Lower bounds from spin-reflection positivity for 2-phenylbutadiene in the Pariser–Parr–Pople model

The molecule is C₁₀H₁₀, with the SMILES C=CC(=C)c1ccccc1. Its 10 carbons, numbered in that order, have one π orbital each, and the 10 bonds are 1–2–3–4, 5–6–7–8–9–10, 3–5 and 5–10. The Hamiltonian is H = −Σ tᵢⱼhᵢⱼ + U Σ nᵢ↑nᵢ↓ + Σ Vᵢⱼ(nᵢ − 1)(nⱼ − 1), where hᵢⱼ = Σσ (c†ᵢσ cⱼσ + h.c.) hops along a bond. The hopping tᵢⱼ is 2.6 eV on 1–2 and 3–4, 2.2 eV on 2–3 and 3–5, and 2.4 eV on the other bonds, with U = 11.26 eV. The geometry is idealized as flat, with bonds of 1.4 Å, regular rings, radial bonds from the rings and 120° angles in the chains; 1–2–3–5 and 2–3–5–6 are trans. The last sum has each pair of atoms once. At r Å apart, Vᵢⱼ is Ohno's form U/√(1 + (Ur/14.4)²) rounded to 0.01 eV, which at the shortest distances gives 7.59 eV at 1.40 Å, 5.25 eV at 2.425 Å and 4.68 eV at 2.80 Å.

E(M) is the lowest energy of this finite lattice model with 10 π electrons and Sᶻ = M, that is, with total spin at least M. We certify these energies and the spin gap.

Bounds are rounded outwards (lower ones down, upper ones up), unless marked ≈. Differences and percentages come from the printed numbers.

Atoms 1, 3, 6, 8 and 10 form one sublattice, against five in the other, and we start from half the difference, M = 0. Exchange particles and holes for the down spins, with a sign on one sublattice. A state becomes a 252×252 matrix W, indexed by the occupations a of five up electrons and b of five down holes. H acts as L(W) = TW + WT + D∘W, where T is the spinless hopping, ∘ multiplies entries, and D(a, b) = ½Σᵢⱼ Vᵢⱼ(aᵢ − bᵢ)(aⱼ − bⱼ) with Vᵢᵢ = 11.26 eV. Moving one electron from atom 1 to 2 costs D = 11.26 − 7.59 = 3.67 eV. The matrix V has no eigenvalue below 1.69 eV, so the cross term −a·Vb is minus a Gram matrix.

Replacing a Hermitian W by |W| can't raise that term and changes no other, so some lowest state has W₀ ⪰ 0 (Lieb). If W ≻ 0 and L(W) ⪰ eW, then E(0) tr(W₀W) = tr(W₀L(W)) ≥ e tr(W₀W). This matrix form of Barta's bound needs only 252×252 factorizations for 63,504 amplitudes. The Hückel levels are ±5.235, ±4.028, ±2.482, ±2.400 and ±1.488 eV. W = 1 has L(W) = 2T, so the lowest five give e ≈ 2×(−15.633) = −31.266 eV. The best determinant found gives −21.27652 eV and a converged Lanczos vector −22.71595 eV. Errors below are measured from the latter, as shares of the correlation energy between the two, 1.43943 eV.

The matrix exp(−βT) is a projected spin-density-wave state, and multiplying its entries by exp(−gD), a Jastrow factor, keeps it positive (β and g are in 1/eV). With tr W² = 1 and δ = 10⁻⁷ added to the diagonal, the largest e and the Rayleigh quotient bracket E(0) (a dash is below −100):

β | g = 0 | g = 0.02 | g = 0.05 | g = 0.07 | g = 0.1
0.3 | [−29.8, −20.1] | [−24.8, −19.8] | [−24.2, −19.2] | [−24.4, −18.7] | [−24.9, −17.7]
0.5 | [–, −21.7] | [−69, −21.96] | [−25.8, −22.02] | [−23.40, −21.89] | [−24.0, −21.4]
0.7 | [–, −21.6] | [–, −22.12] | [−40, −22.50] | [−25.0, −22.56] | [−24.0, −22.40]
1.5 | [–, −21.2] | [–, −21.84] | [−74, −22.41] | [−59, −22.59] | [−43, −22.61]
3 | [–, −21.2] | [–, −21.81] | [–, −22.39] | [–, −22.58] | [–, −22.60]
10 | [–, −21.2] | [–, −21.81] | [–, −22.39] | [–, −22.58] | [–, −22.60]

The best lower bound here, at β = 0.5 and g = 0.07, errs by 48%, and the best upper bound, at β = 1.5 and g = 0.1, by 7.4%. The latter state's own lower bound is worse than that of W = 1. Lanczos vectors grown from W = 1 needn't be positive, so δ is tuned for their lower bounds.

steps | least eigenvalue of W | δ | E(0) ≥ | error | E(0) ≤ | error
4 | −0.05 | 0.1 | −25.90 | 221% | −17.913 | 334%
8 | −0.007 | 0.1 | −23.59 | 61% | −22.568 | 10%
12 | −0.001 | 0.03 | −23.57 | 59% | −22.7142 | 0.12%
16 | −10⁻⁴ | 0.01 | −23.16 | 31% | −22.71593 | 0.0014%

After 66 Lanczos steps, W's eigenvalues begin 0.946, 0.174, 0.152, 0.108 and 0.107, and two of the 252 are below 10⁻⁷. With δ = 10⁻⁷ it proves −22.71597 ≤ E(0) ≤ −22.71595 eV, in 0.4 s. Other sectors go the same way.

M | size of W | free electrons | E(M) ≥ | E(M) ≤ | E(M) − E(M − 1)
0 | 252 | −31.266 | −22.7160 | −22.7159 | –
1 | 210 | −28.290 | −20.1973 | −20.1972 | [2.5186, 2.5188]
2 | 120 | −23.490 | −16.6544 | −16.6543 | [3.5428, 3.5430]
3 | 45 | −18.526 | −12.5671 | −12.5670 | [4.0872, 4.0874]
4 | 10 | −10.470 | −6.9839 | −6.9838 | [5.5831, 5.5833]
5 | 1 | 0.000 | 0.0000 | 0.0000 | [6.9838, 6.9839]

So the ground state is a singlet, and the lowest state of higher spin is 2.5186 to 2.5188 eV above it, against 2.976 eV for free electrons.